Temple's bound or Lehmann's? 7 electrons in 6 orbitals of nitrogen difluoride with its F1–N and N–F3 bonds stretched to 2.55 Å

Nitrogen difluoride (F₂N, SMILES F[N]F, with its heavy atoms numbered from the left), with its F1–N and N–F3 bonds stretched from 1.33 to 2.55 Å. It lies in the yz plane. We keep 7 electrons in 6 atom-centred combinations of ROHF/6-31G orbitals of the doublet, and freeze the other 18. They are 1 = p(F1→N), 2 = p(N→F1), 3 = p(N→F3), 4 = p(F3→N), 5 = p(F1), 6 = px(N).
H = Σ h_pq E_pq + ½ Σ (pq|rs) (E_pq E_rs − δ_qr E_ps), where E_pq = a†_p↑ a_q↑ + a†_p↓ a_q↓. It is defined by these rounded integrals, in millihartree, with h_pq = h_qp and (pq|rs) = (qp|rs) = (rs|pq). Any others are small, and are set to zero.
h11 = −3184, h22 = −2627, h33 = −2592, h44 = −1883, h55 = −3189, h66 = −2614, h12 = 19, h15 = −1, h23 = −4, h24 = −1, h34 = −8, h35 = 3
(11|11) = 874, (11|22) = 235, (11|33) = 213, (11|44) = 136, (11|55) = 806, (11|66) = 215, (22|22) = 704, (22|33) = 632, (22|44) = 213, (22|55) = 218, (22|66) = 657, (33|33) = 704, (33|44) = 235, (33|55) = 201, (33|66) = 657, (44|44) = 874, (44|55) = 133, (44|66) = 215, (55|55) = 919, (55|66) = 201, (66|66) = 763
(12|12) = 3, (15|15) = 44, (23|23) = 36, (26|26) = 37, (34|34) = 3, (36|36) = 37
(11|12) = −14, (11|35) = −3, (22|12) = −13, (22|34) = −12, (33|12) = −12, (33|34) = −13, (44|34) = −14, (55|12) = −14, (55|35) = −4, (66|12) = −14, (66|34) = −14

The aim is a narrow proved window on the lowest doublet level of one symmetry. The exact low levels and their states were computed first, by diagonalization. No proof relies on them, but they were used to pose the problem, and help to choose the symmetry, where to start, which bounds to try or keep and when to stop. A ket such as |2uuddu⟩ is the normalized, spin-adapted configuration with those occupations n1, n2, …, where u and d are single electrons that raise and lower the running spin by ½ (Condon–Shortley phases, creators in orbital order). Numbers are shown rounded, so 0.00 need not be exactly zero, and bounds are rounded outwards. Any number whose inputs aren't all shown comes from unrounded values, and a list of the lowest or largest may stop within a tie.

Setting up
Every term of H conserves the parity of n6. E₁ ≤ E₂ ≤ … are the levels of H on the 95 doublet configurations of 7 electrons with n6 odd.
Measure energies from ⟨udud2u|H|udud2u⟩ = −11926. The mean field of |udud2u⟩, F_pq = h_pq + Σ_r n_r [(pq|rr) − ½(pr|rq)], has F11 = −381.5, F22 = −140, F33 = −139, F44 = −382.5, F55 = −733, F66 = −123.5, F12 = −48.5 and F34 = −47.5, with the rest at most 4 in size.
The lowest diagonal energies:
  ⟨2uuddu|H|2uuddu⟩ = F11 − F55 + ½(11|11) − (11|55) − 1.5(12|12) + ½(15|15) − ½(23|23) − ½(34|34) = −381.5 + 733 + ½·874 − 806 − 1.5·3 + ½·44 − ½·36 − ½·3 = −19.5 (p(F1) → p(F1→N))
  |udud2u⟩ at 0
  ⟨uudd2u|H|uudd2u⟩ = −2(12|12) + (23|23) − 2(34|34) = −2·3 + 36 − 2·3 = 24
  |2uudud⟩ at 30

A trial state for E₁
Let ψ be the normalized lowest state in a trial space of selected configurations, with the mean μ (an upper bound), the residual r = (H − μ)ψ and the variance σ² = |r|². Select |udud2u⟩. Then μ = 0.0 and σ² = 21500. Adding a configuration f, with residual r and Δ = H_ff − μ, should lower μ by the second-order gain √(Δ²/4 + r²) − Δ/2 ≈ r²/Δ. Each addition cancels its share of σ², but brings new residuals.
Candidates to add:
  |2uuddu⟩: r = 0.87, Δ = −19.5, gain 20, share 0.0035%
  |20ud2u⟩ (p(N→F1) → p(F1→N)): r = −69, Δ = 309.5, gain 15, share 22%
  |uudd2u⟩: r = −31, Δ = 24, gain 21, share 4.5%
  |uduu2d⟩: r = 32, Δ = 31, gain 20, share 5%
  |ud022u⟩ (p(N→F3) → p(F3→N)): r = −67.9, Δ = 307.5, gain 14, share 21%
  |02ud2u⟩ (p(F1→N) → p(N→F1)): r = −67.9, Δ = 792.5, gain 5.8, share 21%
Add |20ud2u⟩, |uudd2u⟩ and |uduu2d⟩, the best three of these for μ. Then μ = −48.3 and σ² = 12000. Choosing by gain gives μ = −40.5, σ² = 13800. Choosing by share gives μ = −33.0, σ² = 7700. If the first level is E and the second is at least β > μ, then ⟨(H − E)(H − β)⟩ ≥ 0 gives Temple's bound E ≥ μ − σ²/(β − μ), whose last term is the loss.

How many states to follow
The eigenvalues θ₁ ≤ θ₂ ≤ … of H in a trial space of selected configurations (Ritz values) bound the levels from above. Their unit vectors φ_k, with the largest coefficient positive, have residuals r_k = (H − θ_k)φ_k outside that space. Select |2uuddu⟩, |udud2u⟩, |uduu2d⟩, |20ud2u⟩, |uudd2u⟩, |2uudud⟩, |2uuudd⟩ and |uuud2d⟩. Their matrix's lower triangle:
  |2uuddu⟩: −19.5
  |udud2u⟩: 0.866, 0
  |uduu2d⟩: 0, 32.043, 31
  |20ud2u⟩: 0, −69.3, 0, 309.5
  |uudd2u⟩: 0.50, −31.177, 18.5, 0, 24
  |2uudud⟩: 42.724, 0, 0.29, 0, 0, 29.833
  |2uuudd⟩: 30.2104, 0, 0.816, 0, 0, −17.442, 37.667
  |uuud2d⟩: 0, −26.16, 15.1, 0, −15.11, −0.943, 0.333, 35.67
The lowest Ritz values are −60.268, −56.735, 40.3 and 46.3, and |r₁|² = 10200. As no β can pass θ₂, Temple's bound for φ₁ must lose at least 10200/3.53 = 2800. Lehmann's bound is Temple's for m states at once. If level m + 1 is at least β > θ_m, then levels 1 to m are at least the eigenvalues, in order, of the matrix L_kl = θ_k δ_kl − r_k·r_l/√((β − θ_k)(β − θ_l)).
Up to E₅, the exact levels have a gap of over 25 only above E₂. So follow two states.

A lower bound on E₃
A short sum of squares and the bootstrap with a penalty were tried first, without success. Gershgorin's theorem, with positive weights w, comes from a square (w_g c_f ± w_f c_g)² in the amplitudes of each two coupled configurations. Outside a chosen model space, it puts H above the diagonal matrix G_f = H_ff − R_f/w_f, with R_f = Σ |H_fg| w_g over the others outside. If the model space has m configurations, then by min-max level m + 1 is at least the lowest row G_f.
Take |udud2u⟩ and |2uuddu⟩ as the model space. Equal weights give:
  |uudd2u⟩: 24 − (18.5 to |uduu2d⟩ + 15 to |uuud2d⟩ + 10.7 to |uudu2d⟩ + 17 to 6 others) = −37
  |2uudud⟩: 29.83 − (58.8 to |2u02ud⟩ + 57.56 to |2u20ud⟩ + 48 to |u2udud⟩ + 28 to 9 others) = −162.5
  |uduu2d⟩: 31 − (69 to |20uu2d⟩ + 68 to |02uu2d⟩ + 18.5 to |uudd2u⟩ + 37.6 to 10 others) = −162
The other 90 rows are at least −119. So E₃ ≥ −163. No weights can lift every row above a configuration's second-order energy, the lowest root of t = H_ff − Σ H_fg²/(H_gg − t), since each neighbour g needs w_g ≥ |H_fg| w_f/(H_gg − t). The lowest root, for |uduu2d⟩, is t = 31 − 69²/(340.5 − t) − 18.5²/(24 − t) − 68²/(823.5 − t) − … = −7. The true limit for weights is −22 (computed), the lowest level outside the model space if every coupling is made negative. To reach a target t, start at w = 1 and keep raising each weight to the first whole number above R_f/(H_ff − t).
Take the target t = −30, which bisection finds to be the highest multiple of 5 that weights of up to 10 reach. 14 rows fall short, the worst needing 192/60 = 3.2 for |2uudud⟩, 193/61 = 3.2 for |uduu2d⟩ and 154.5/65.7 = 2.35 for |uuud2d⟩. The weights settle at 9 for |uduu2d⟩; 7 for |uudd2u⟩ and |uuud2d⟩; 6 for |2uudud⟩ and |uudu2d⟩; 2 to 3 for 14 more; 1 elsewhere. For example:
  |uduu2d⟩: 31 − (69·2 to |20uu2d⟩ + 18.5·7 to |uudd2u⟩ + 261 to 11 others)/9 = −28
  |uuud2d⟩: 35.7 − (15.1·9 to |uduu2d⟩ + 55.4·2 to |uu022d⟩ + 209.4 to 9 others)/7 = −29.5
So E₃ ≥ −30.

Trial states for E₁
Select |2uuddu⟩, |udud2u⟩, |uduu2d⟩, |20ud2u⟩, |uudd2u⟩, |2uudud⟩, |2uuudd⟩ and |uuud2d⟩, and follow two states. Then θ = (−60.3, −56.7) and |r|² = (10200, 8510). Here φ₁ = 0.70|udud2u⟩ + 0.40|uudd2u⟩ − 0.38|uduu2d⟩ + 0.32|uuud2d⟩ + …; φ₂ = 0.78|2uuddu⟩ − 0.45|2uudud⟩ − 0.33|2uuudd⟩ + 0.21|udud2u⟩ + …. With β = −30, L11 = −60.27 − 10234/30.27 = −398.4, L22 = −56.7 − 8510/26.7 = −375 and L12 = −545/√(30.27·26.7) = −19. Its eigenvalues give E₁ ≥ −410 and E₂ ≥ −365. From here, aim for a window of at most 5 on E₁.
Large residuals:
  |2u20du⟩: H_ff = 803.5, r₁ = 13, r₂ = −0.78·58 = −45
  |2u02du⟩: H_ff = 298.5, r₁ = 14, r₂ = −0.78·59 = −46
  |20uu2d⟩: H_ff = 340.5, r₁ = 0.382·69 + 0.13·32 = 31, r₂ = 9.1
  |u2uddu⟩: H_ff = 765, r₁ = −11, r₂ = 0.78·48 = 37
  |ud202u⟩: H_ff = 794.5, r₁ = −0.70·66.5 = −47, r₂ = −14
  |ud022u⟩: H_ff = 307.5, r₁ = −0.70·68 = −48, r₂ = −14
  |02uu2d⟩: H_ff = 823.5, r₁ = 0.38·68 = 26, r₂ = 7.6
  |02ud2u⟩: H_ff = 792.5, r₁ = −0.70·68 + 0.13·3 = −47, r₂ = −14
This step's goal is to bring the window on E₁ below 4.6. Steps of up to six configurations were tried, but the best of each size falls short of that. Add all but |20uu2d⟩ and |02uu2d⟩, the best six of these for the window on E₁. Then θ = (−73.3, −67.9) and |r|² = (3370, 2460). With β = −30, L11 = −73.28 − 3370/43.3 = −151, L22 = −67.9 − 2460/37.9 = −133 and L12 = −163/√(43.3·37.9) = −4.0. Its eigenvalues give E₁ ≥ −152 and E₂ ≥ −133.
Large residuals:
  |2u02ud⟩: H_ff = 335.5, r₁ = −5.2, r₂ = 29
  |20202u⟩: H_ff = 780, r₁ = −12, r₂ = −2.2
  |20uu2d⟩: H_ff = 340.5, r₁ = 28, r₂ = 5.2
  |20022u⟩: H_ff = 941, r₁ = −14, r₂ = −2.6
  |uu202d⟩: H_ff = 825.5, r₁ = −17, r₂ = −3.2
  |uudu2d⟩: H_ff = 38, r₁ = 23, r₂ = 4.0
  |uu022d⟩: H_ff = 338.5, r₁ = −20, r₂ = −3.7
  |02uu2d⟩: H_ff = 823.5, r₁ = 25, r₂ = 4.6
  |02022u⟩: H_ff = 776, r₁ = −12, r₂ = −2.2
This step's goal is to bring the window on E₁ below 4.6. Steps of up to six configurations were tried, but the best of each size falls short of that. Add all but |20202u⟩, |20022u⟩ and |02022u⟩, the best six of these for the window on E₁. Then θ = (−83.5, −70.2) and |r|² = (584, 1710). With β = −30, L11 = −83.5 − 584/53.5 = −94.4, L22 = −70.17 − 1705.7/40.17 = −112.63 and L12 = 89.9/√(53.5·40.17) = 1.9. Its eigenvalues give E₁ ≥ −112.9 and E₂ ≥ −94.3. Choosing by |r₁| gives θ = (−83.7, −68.0), |r|² = (398, 2430), E₁ ≥ −132.1.
The largest |r| are 27 on |2u20ud⟩, 22 on |u2udud⟩ and 15 on |u2uudd⟩. Totals above each cut:
  above 20: two configurations, gain 0.0080, 1.4, share 1%, 73%
  above 10: six configurations, gain 0.50, 1.7, share 79%, 87%
  above 5: 10 configurations, gain 0.55, 1.9, share 95%, 96%
Here the gains are second-order estimates, and the shares are parts of |r|², for each state in turn. This step's goal is to bring the window on E₁ below 4.6. Of the cuts on |r| that were tried (20 and 10), take the highest that meets the goal. Add all above 10, which takes the trial space from 20 to 26 configurations. Then θ = (−84.02, −71.94) and |r|² = (125, 259). With β = −30, L11 = −84.0196 − 125.2/54.0 = −86.34, L22 = −71.938 − 259/41.9 = −78.1 and L12 = 16.3/√(54.0·41.9) = 0.34. Its eigenvalues give E₁ ≥ −86.36 and E₂ ≥ −78.1.

Result
Here φ₁ = 0.73|udud2u⟩ − 0.38|uduu2d⟩ + 0.34|uudd2u⟩ + 0.31|uuud2d⟩ + …; φ₂ = 0.81|2uuddu⟩ − 0.47|2uudud⟩ − 0.30|2uuudd⟩ + 0.13|2u02du⟩ + ….
So E₁ lies in [−86.36, −84.01], a window of 2.35. Also E₂ lies in [−78.1, −71.93]. Diagonalization gives E₁ = −84.12, E₂ = −72.5 and E₃ = 23 (computed). Even with the exact E₂ as β, Temple's bound for φ₁ would lose 125/11.5 = 11.

A second case: 7 electrons in a quartet, with the same Hamiltonian

The aim is a narrow proved window on the lowest quartet level of one symmetry. Again the exact levels and states were used to pose the problem, and help to choose the symmetry, where to start, which bounds to try or keep and when to stop.

Setting up
Every term of H conserves the parity of n6. E₁ ≤ E₂ ≤ … are the levels of H on the 50 quartet configurations of 7 electrons with n6 odd.
Measure energies from ⟨uduu2u|H|uduu2u⟩ = −11950.5. The mean field of |uduu2u⟩ has F11 = −381.5, F22 = −140, F33 = −139, F44 = −382.5, F55 = −733, F66 = −123.5, F12 = −48.5 and F34 = −47.5, with the rest at most 4 in size.
The lowest diagonal energies:
  ⟨uuud2u|H|uuud2u⟩ = −2(12|12) − ½(23|23) − (5/12)(26|26) + (4/3)(34|34) + (1/12)(36|36) = −2·3 − ½·36 − (5/12)·37 + (4/3)·3 + (1/12)·37 = −32.3
  ⟨2uuudu|H|2uuudu⟩ = F11 − F55 + ½(11|11) − (11|55) − 1.5(12|12) + ½(15|15) − ½(23|23) − (5/12)(26|26) + (1/12)(36|36) = −381.5 + 733 + ½·874 − 806 − 1.5·3 + ½·44 − ½·36 − (5/12)·37 + (1/12)·37 = −30.3 (p(F1) → p(F1→N))
  ⟨2uuduu|H|2uuduu⟩ = F11 − F55 + ½(11|11) − (11|55) − 1.5(12|12) + ½(15|15) − ½(23|23) − ⅓(26|26) + 1.5(34|34) + (1/6)(36|36) = −381.5 + 733 + ½·874 − 806 − 1.5·3 + ½·44 − ½·36 − ⅓·37 + 1.5·3 + (1/6)·37 = −19.7
  |uduu2u⟩ at 0, |uudu2u⟩ at 44, |uuuu2d⟩ at 50

A trial state for E₁
Select |uduu2u⟩. Then μ = 0.0 and σ² = 12100.
Candidates to add:
  |2uuudu⟩: r = 0.82, Δ = −30, gain 30, share 0.006%
  |2uuduu⟩: r = 0.29, Δ = −20, gain 20, share 0.0007%
  |20uu2u⟩ (p(N→F1) → p(F1→N)): r = −69.3, Δ = 309.5, gain 15, share 40%
  |uuud2u⟩: r = −7.6, Δ = −32, gain 34, share 0.5%
  |uudu2u⟩: r = −41.9, Δ = 44, gain 25, share 14.5%
  |02uu2u⟩ (p(F1→N) → p(N→F1)): r = −68, Δ = 792.5, gain 5.8, share 38%
Add |20uu2u⟩, |uuud2u⟩ and |uudu2u⟩, the best three of these for μ. Then μ = −44.1 and σ² = 2990. Choosing by gain gives μ = −39.7, σ² = 4360. Choosing by share gives μ = −40.0, σ² = 1800.

How many states to follow
Select |uuud2u⟩, |2uuudu⟩, |2uuduu⟩, |uduu2u⟩, |uudu2u⟩, |20uu2u⟩, |2uuuud⟩ and |uuuu2d⟩. Their matrix's lower triangle:
  |uuud2u⟩: −32.3
  |2uuudu⟩: 0.33, −30.3
  |2uuduu⟩: −0.94, 8.7, −19.7
  |uduu2u⟩: −7.55, 0.82, 0.29, 0
  |uudu2u⟩: −7.2, 0.47, 0.17, −41.86, 44.3
  |20uu2u⟩: 0, 0, 0, −69.3, 0, 309.5
  |2uuuud⟩: 0, 24, 33.8, 0, 0, 0, 56
  |uuuu2d⟩: 23.9, 0, 0, −29.25, −16.9, 0, −1, 50
The lowest Ritz values are −47.5, −38.9, −36.4, −32.4, 63.4 and 69.4, and |r₁|² = 3160. As no β can pass θ₂, Temple's bound for φ₁ must lose at least 3160/8.6 = 360.
Up to E₅, the exact levels have a gap of over 25 only above E₄. So follow four states.

A lower bound on E₅
The bootstrap with a penalty was tried first, without success.
Take |uduu2u⟩, |2uuduu⟩, |uuud2u⟩ and |2uuudu⟩ as the model space. Equal weights give:
  |uudu2u⟩: 44 − (39 to |uu022u⟩ + 38 to |uu202u⟩ + 17 to |uuuu2d⟩ + 17 to 7 others) = −67
  |uuuu2d⟩: 50 − (17 to |uudu2u⟩ + 4 to |uu2uud⟩ + 1 to |2uuuud⟩) = 28
  |2uduuu⟩: 74 − (48 to |u2duuu⟩ + 34 to |2u02uu⟩ + 33 to |2u20uu⟩ + 21 to 7 others) = −62
The other 43 rows are at least −62. So E₅ ≥ −67. The lowest root, for |uudu2u⟩, is t = 44 − 17²/(50 − t) − 39²/(307.5 − t) − 38²/(794.5 − t) − … = 25. The true limit for weights is 24 (computed).
Take the target t = 20, which bisection finds to be the highest multiple of 10 that weights of up to 40 reach. Seven rows fall short, the worst needing 111/24 = 4.6 for |uudu2u⟩, 136/54 = 2.5 for |2uduuu⟩ and 169/87.5 = 1.9 for |202uuu⟩. The weights settle at 12 for |uudu2u⟩; 7 for |uuuu2d⟩; 4 for |2uduuu⟩, |u20u2u⟩ and |u02u2u⟩; 3 for |202uuu⟩; 2 for |2uuuud⟩, |220uuu⟩ and |uu022u⟩; 1 elsewhere. For example:
  |uudu2u⟩: 44.3 − (17·7 to |uuuu2d⟩ + 39·2 to |uu022u⟩ + 87 to 8 others)/12 = 21
  |uuuu2d⟩: 50 − (17·12 to |uudu2u⟩ + 4 to |uu2uud⟩ + 2 to |2uuuud⟩)/7 = 20
So E₅ ≥ 20.

Trial states for E₁
Select |uuud2u⟩, |2uuudu⟩, |2uuduu⟩, |uduu2u⟩, |uudu2u⟩, |20uu2u⟩, |2uuuud⟩ and |uuuu2d⟩, and follow four states. Then θ = (−47.5, −38.9, −36.4, −32.4) and |r|² = (3160, 5760, 2380, 8220). Here φ₁ = 0.82|uduu2u⟩ + 0.44|uudu2u⟩ + 0.28|uuuu2d⟩ + 0.18|uuud2u⟩ + …; φ₂ = 0.94|uuud2u⟩ − 0.29|uuuu2d⟩ + 0.14|2uuduu⟩ − 0.09|uduu2u⟩ + …; φ₃ = 0.96|2uuudu⟩ − 0.25|2uuuud⟩ + 0.07|uuud2u⟩ + 0.07|uduu2u⟩ + …; φ₄ = 0.93|2uuduu⟩ − 0.33|2uuuud⟩ − 0.14|uuud2u⟩ − 0.09|2uuudu⟩ + …. With β = 20, L11 = −47.5 − 3160/67.5 = −94, L22 = −38.9 − 5760/58.9 = −137, L33 = −36.4 − 2380/56.4 = −79, L44 = −32.4 − 8220/52.4 = −189.3, L12 = 1104/√(67.5·58.9) = 17.5, L14 = −118/√(67.5·52.4) = −2.0 and L24 = −379/√(58.9·52.4) = −6.8. The other entries are no larger than the last three. Its eigenvalues give E₁ ≥ −191, E₂ ≥ −143, E₃ ≥ −88 and E₄ ≥ −79. From here, aim for a window of at most 5 on E₁.
Large residuals:
  |2u20uu⟩: H_ff = 809.5, r₁ = 0.52, r₂ = −8.3, r₃ = −0.64, r₄ = −0.927·57.6 = −53
  |2u02uu⟩: H_ff = 304.5, r₁ = 0.53, r₂ = −8.4, r₃ = −0.65, r₄ = −0.93·59 = −55
  |u2uuud⟩: H_ff = 747, r₁ = 1.2, r₂ = −1.7, r₃ = −12, r₄ = −0.33·48 = −16
  |u2uudu⟩: H_ff = 762, r₁ = −4.1, r₂ = −3.4, r₃ = 0.962·48 = 46, r₄ = −4.3
  |u2uduu⟩: H_ff = 718.5, r₁ = −0.43, r₂ = 6.9, r₃ = 0.53, r₄ = 0.93·48 = 45
  |uu022u⟩: H_ff = 307.5, r₁ = 7.3, r₂ = −0.94·55 − 0.025·39 = −53, r₃ = −2.6, r₄ = 8.3
  |02uu2u⟩: H_ff = 792.5, r₁ = −0.82·68 + 0.16·3 = −55, r₂ = 6.4, r₃ = −4.5, r₄ = −1.5
This step's goal is to bring the window on E₁ below 4.6. Steps of up to five configurations were tried, but the best of each size falls short of that, so settle for a smaller one. Add |2u20uu⟩, |2u02uu⟩ and |uu022u⟩, the best three of these for the window on E₁. Then θ = (−48.7, −46.5, −44.4, −36.4) and |r|² = (3630, 2340, 2360, 2380). With β = 20, L11 = −48.7 − 3630/68.7 = −102, L22 = −46.5 − 2340/66.5 = −82, L33 = −44.4 − 2360/64.4 = −81, L44 = −36.4 − 2380/56.4 = −79, L12 = −96.1/√(68.7·66.5) = −1.4, L13 = −229/√(68.7·64.4) = −3.4 and L14 = −59.1/√(68.7·56.4) = −0.95. The other entries are no larger than the last three. Its eigenvalues give E₁ ≥ −103, E₂ ≥ −82, E₃ ≥ −81 and E₄ ≥ −79. Choosing by |r₄| gives θ = (−47.7, −47.4, −38.6, −36.4), |r|² = (2080, 1580, 5640, 2380), E₁ ≥ −143.
Large residuals:
  |u2uuud⟩: H_ff = 747, r₁ = 3.3, r₂ = −3.6, r₃ = −13, r₄ = −12
  |u2uudu⟩: H_ff = 762, r₁ = −1.6, r₂ = −4.7, r₃ = −2.6, r₄ = 46
  |u2uduu⟩: H_ff = 718.5, r₁ = −8.5, r₂ = 14, r₃ = 42, r₄ = −0.05
  |ud2uuu⟩: H_ff = 765, r₁ = −2.6, r₂ = −2.0, r₃ = 0.15, r₄ = −0.29
  |uu202u⟩: H_ff = 794.5, r₁ = 40, r₂ = −31, r₃ = 19, r₄ = −0.61
  |02uu2u⟩: H_ff = 792.5, r₁ = −43, r₂ = −34, r₃ = 2.6, r₄ = −4.8
This step's goal is to bring the window on E₁ below 4.6. Steps of fewer configurations were tried first, but the best of each size falls short of that. Add all but |u2uuud⟩ and |ud2uuu⟩, the best four of these for the window on E₁. Then θ = (−53.03, −49.34, −47.11, −39.11) and |r|² = (33.8, 52.5, 362, 240). With β = 20, L11 = −53.035 − 33.8/73.0 = −53.50, L22 = −49.337 − 52.5/69.3 = −50.09, L33 = −47.11 − 362/67.1 = −52.5, L44 = −39.106 − 240/59.1 = −43.17, L13 = 58.1/√(73.0·67.1) = 0.83, L23 = −102/√(69.3·67.1) = −1.5 and L34 = −197/√(67.1·59.1) = −3.13. The other entries are no larger than the last three. Its eigenvalues give E₁ ≥ −54.85, E₂ ≥ −52.81, E₃ ≥ −49.42 and E₄ ≥ −42.20. Choosing by |r₁| gives θ = (−53.04, −49.33, −47.347, −36.61), |r|² = (29.8, 58.2, 180, 2240), E₁ ≥ −76.70.

Result
The states that were shown but not kept give E₁ ≤ −53.04 and E₃ ≤ −47.34. Here φ₁ = 0.66|uduu2u⟩ − 0.48|uuud2u⟩ + 0.38|uudu2u⟩ + 0.36|uuuu2d⟩ + …; φ₂ = 0.76|uuud2u⟩ + 0.49|uduu2u⟩ + 0.30|2uuduu⟩ + 0.22|uudu2u⟩ + …; φ₃ = 0.88|2uuduu⟩ − 0.33|uuud2u⟩ − 0.27|2uuuud⟩ + 0.15|2u02uu⟩ + …; φ₄ = 0.96|2uuudu⟩ − 0.25|2uuuud⟩ + 0.07|uduu2u⟩ − 0.06|u2uudu⟩ + ….
So E₁ lies in [−54.85, −53.04], a window of 1.81. Also E₂ lies in [−52.81, −49.33], E₃ lies in [−49.42, −47.34] and E₄ lies in [−42.2, −39.1]. Diagonalization gives E₁ = −53.09, E₂ = −49.44, E₃ = −47.71, E₄ = −39.51 and E₅ = 57 (computed). Even with the exact E₂ as β, Temple's bound for φ₁ would lose 33.8/3.6 = 9.4.